Kerr modes with pair hopping on a tetrahedron

The a are boson annihilation operators, with no limit on the numbers n = a†a. Enclose the lowest eigenvalue E₀ of
  (a) H = a₁†a₁ + a₂†a₂ + a₃†a₃ + a₄†a₄ + 4a₁†²a₁² + 4a₂†²a₂² + 4a₃†²a₃² + 4a₄†²a₄² − (3a₁ + 3a₂ + 3a₃ + 3a₄ + a₂†²a₁² + a₃†²a₁² + a₄†²a₁² + a₃†²a₂² + a₄†²a₂² + a₄†²a₃² + h.c.)
  (b) H = 4a₁†a₁ + 4a₂†a₂ + 4a₃†a₃ + 4a₄†a₄ + 6a₁†²a₁² + 6a₂†²a₂² + 6a₃†²a₃² + 6a₄†²a₄² − (3a₁ + 3a₂ + 3a₃ + 3a₄ + a₂†²a₁² + a₃†²a₁² + a₄†²a₁² + a₃†²a₂² + a₄†²a₂² + a₄†²a₃² + h.c.)
  (c) H = 4a₁†a₁ + 4a₂†a₂ + 4a₃†a₃ + 4a₄†a₄ + 5a₁†²a₁² + 5a₂†²a₂² + 5a₃†²a₃² + 5a₄†²a₄² − (8a₁ + 8a₂ + 8a₃ + 8a₄ + a₂†²a₁² + a₃†²a₁² + a₄†²a₁² + a₃†²a₂² + a₄†²a₂² + a₄†²a₃² + h.c.)
  (d) H = a₁†a₁ + a₂†a₂ + a₃†a₃ + a₄†a₄ + 5a₁†²a₁² + 5a₂†²a₂² + 5a₃†²a₃² + 5a₄†²a₄² − (6a₁ + 6a₂ + 6a₃ + 6a₄ + a₂†²a₁² + a₃†²a₁² + a₄†²a₁² + a₃†²a₂² + a₄†²a₂² + a₄†²a₃² + h.c.)

(a) With |A|² = A†A, put each term that changes the n's into a square:
  |a₁² − a₂²|² = a₁†²a₁² + a₂†²a₂² − (a₂†²a₁² + h.c.)
  |a₁² − a₃²|² = a₁†²a₁² + a₃†²a₃² − (a₃†²a₁² + h.c.)
  |a₁² − a₄²|² = a₁†²a₁² + a₄†²a₄² − (a₄†²a₁² + h.c.)
  |a₂² − a₃²|² = a₂†²a₂² + a₃†²a₃² − (a₃†²a₂² + h.c.)
  |a₂² − a₄²|² = a₂†²a₂² + a₄†²a₄² − (a₄†²a₂² + h.c.)
  |a₃² − a₄²|² = a₃†²a₃² + a₄†²a₄² − (a₄†²a₃² + h.c.)
  3|−1 + a₁|² = 3 + 3a₁†a₁ − (3a₁ + h.c.)
  3|−1 + a₂|² = 3 + 3a₂†a₂ − (3a₂ + h.c.)
  3|−1 + a₃|² = 3 + 3a₃†a₃ − (3a₃ + h.c.)
  3|−1 + a₄|² = 3 + 3a₄†a₄ − (3a₄ + h.c.)
Since a†²a² = n(n − 1), what is left is −12 and a function of each whole number n:
  n₁(n₁ − 1) − 2n₁ ≥ −2, at n₁ = 1
  n₂(n₂ − 1) − 2n₂ ≥ −2, at n₂ = 1
  n₃(n₃ − 1) − 2n₃ ≥ −2, at n₃ = 1
  n₄(n₄ − 1) − 2n₄ ≥ −2, at n₄ = 1
The squares are nonnegative, so adding all this gives E₀ ≥ −20.

For an upper bound, take coherent states with α = (1, 1, 1, 1), which replace each a and a† by its α. Then ⟨H⟩ = 1 + 1 + 1 + 1 + 4 + 4 + 4 + 4 − 6 − 6 − 6 − 6 − 2 − 2 − 2 − 2 − 2 − 2 = −16.

Hence −20 ≤ E₀ ≤ −16, a gap of 25% of the trial energy's depth below the vacuum (at 0).

(b) Take
  |a₁² − a₂²|² = a₁†²a₁² + a₂†²a₂² − (a₂†²a₁² + h.c.)
  |a₁² − a₃²|² = a₁†²a₁² + a₃†²a₃² − (a₃†²a₁² + h.c.)
  |a₁² − a₄²|² = a₁†²a₁² + a₄†²a₄² − (a₄†²a₁² + h.c.)
  |a₂² − a₃²|² = a₂†²a₂² + a₃†²a₃² − (a₃†²a₂² + h.c.)
  |a₂² − a₄²|² = a₂†²a₂² + a₄†²a₄² − (a₄†²a₂² + h.c.)
  |a₃² − a₄²|² = a₃†²a₃² + a₄†²a₄² − (a₄†²a₃² + h.c.)
  (1/4)|−3 + 4a₁|² = 9/4 + 4a₁†a₁ − (3a₁ + h.c.)
  (1/4)|−3 + 4a₂|² = 9/4 + 4a₂†a₂ − (3a₂ + h.c.)
  (1/4)|−3 + 4a₃|² = 9/4 + 4a₃†a₃ − (3a₃ + h.c.)
  (1/4)|−3 + 4a₄|² = 9/4 + 4a₄†a₄ − (3a₄ + h.c.)
What is left is −9 and
  3n₁(n₁ − 1) ≥ 0, at n₁ = 0
  3n₂(n₂ − 1) ≥ 0, at n₂ = 0
  3n₃(n₃ − 1) ≥ 0, at n₃ = 0
  3n₄(n₄ − 1) ≥ 0, at n₄ = 0
So E₀ ≥ −9.

For an upper bound, take coherent states with α = (0.5, 0.5, 0.5, 0.5). Then ⟨H⟩ = 4·0.25 + 4·0.25 + 4·0.25 + 4·0.25 + 6·0.0625 + 6·0.0625 + 6·0.0625 + 6·0.0625 − 6·0.5 − 6·0.5 − 6·0.5 − 6·0.5 − 2·0.0625 − 2·0.0625 − 2·0.0625 − 2·0.0625 − 2·0.0625 − 2·0.0625 = −7.25.

Hence −9 ≤ E₀ ≤ −7.25, a gap of 24% of the trial energy's depth below the vacuum (at 0).

(c) Take
  |a₁² − a₂²|² = a₁†²a₁² + a₂†²a₂² − (a₂†²a₁² + h.c.)
  |a₁² − a₃²|² = a₁†²a₁² + a₃†²a₃² − (a₃†²a₁² + h.c.)
  |a₁² − a₄²|² = a₁†²a₁² + a₄†²a₄² − (a₄†²a₁² + h.c.)
  |a₂² − a₃²|² = a₂†²a₂² + a₃†²a₃² − (a₃†²a₂² + h.c.)
  |a₂² − a₄²|² = a₂†²a₂² + a₄†²a₄² − (a₄†²a₂² + h.c.)
  |a₃² − a₄²|² = a₃†²a₃² + a₄†²a₄² − (a₄†²a₃² + h.c.)
  8|−1 + a₁|² = 8 + 8a₁†a₁ − (8a₁ + h.c.)
  8|−1 + a₂|² = 8 + 8a₂†a₂ − (8a₂ + h.c.)
  8|−1 + a₃|² = 8 + 8a₃†a₃ − (8a₃ + h.c.)
  8|−1 + a₄|² = 8 + 8a₄†a₄ − (8a₄ + h.c.)
What is left is −32 and
  2n₁(n₁ − 1) − 4n₁ ≥ −4, at n₁ = 1
  2n₂(n₂ − 1) − 4n₂ ≥ −4, at n₂ = 1
  2n₃(n₃ − 1) − 4n₃ ≥ −4, at n₃ = 1
  2n₄(n₄ − 1) − 4n₄ ≥ −4, at n₄ = 1
So E₀ ≥ −48.

For an upper bound, take coherent states with α = (1, 1, 1, 1). Then ⟨H⟩ = 4 + 4 + 4 + 4 + 5 + 5 + 5 + 5 − 16 − 16 − 16 − 16 − 2 − 2 − 2 − 2 − 2 − 2 = −40.

Hence −48 ≤ E₀ ≤ −40, a gap of 20% of the trial energy's depth below the vacuum (at 0).

(d) Take
  |a₁² − a₂²|² = a₁†²a₁² + a₂†²a₂² − (a₂†²a₁² + h.c.)
  |a₁² − a₃²|² = a₁†²a₁² + a₃†²a₃² − (a₃†²a₁² + h.c.)
  |a₁² − a₄²|² = a₁†²a₁² + a₄†²a₄² − (a₄†²a₁² + h.c.)
  |a₂² − a₃²|² = a₂†²a₂² + a₃†²a₃² − (a₃†²a₂² + h.c.)
  |a₂² − a₄²|² = a₂†²a₂² + a₄†²a₄² − (a₄†²a₂² + h.c.)
  |a₃² − a₄²|² = a₃†²a₃² + a₄†²a₄² − (a₄†²a₃² + h.c.)
  (3/10)|−5 + 4a₁|² = 15/2 + (24/5)a₁†a₁ − (6a₁ + h.c.)
  (3/10)|−5 + 4a₂|² = 15/2 + (24/5)a₂†a₂ − (6a₂ + h.c.)
  (3/10)|−5 + 4a₃|² = 15/2 + (24/5)a₃†a₃ − (6a₃ + h.c.)
  (3/10)|−5 + 4a₄|² = 15/2 + (24/5)a₄†a₄ − (6a₄ + h.c.)
What is left is −30 and
  2n₁(n₁ − 1) − (19/5)n₁ ≥ −19/5, at n₁ = 1
  2n₂(n₂ − 1) − (19/5)n₂ ≥ −19/5, at n₂ = 1
  2n₃(n₃ − 1) − (19/5)n₃ ≥ −19/5, at n₃ = 1
  2n₄(n₄ − 1) − (19/5)n₄ ≥ −19/5, at n₄ = 1
So E₀ ≥ −226/5 = −45.2.

For an upper bound, take coherent states with α = (1, 1, 1, 1). Then ⟨H⟩ = 1 + 1 + 1 + 1 + 5 + 5 + 5 + 5 − 12 − 12 − 12 − 12 − 2 − 2 − 2 − 2 − 2 − 2 = −36.

Hence −45.2 ≤ E₀ ≤ −36, a gap of 26% of the trial energy's depth below the vacuum (at 0).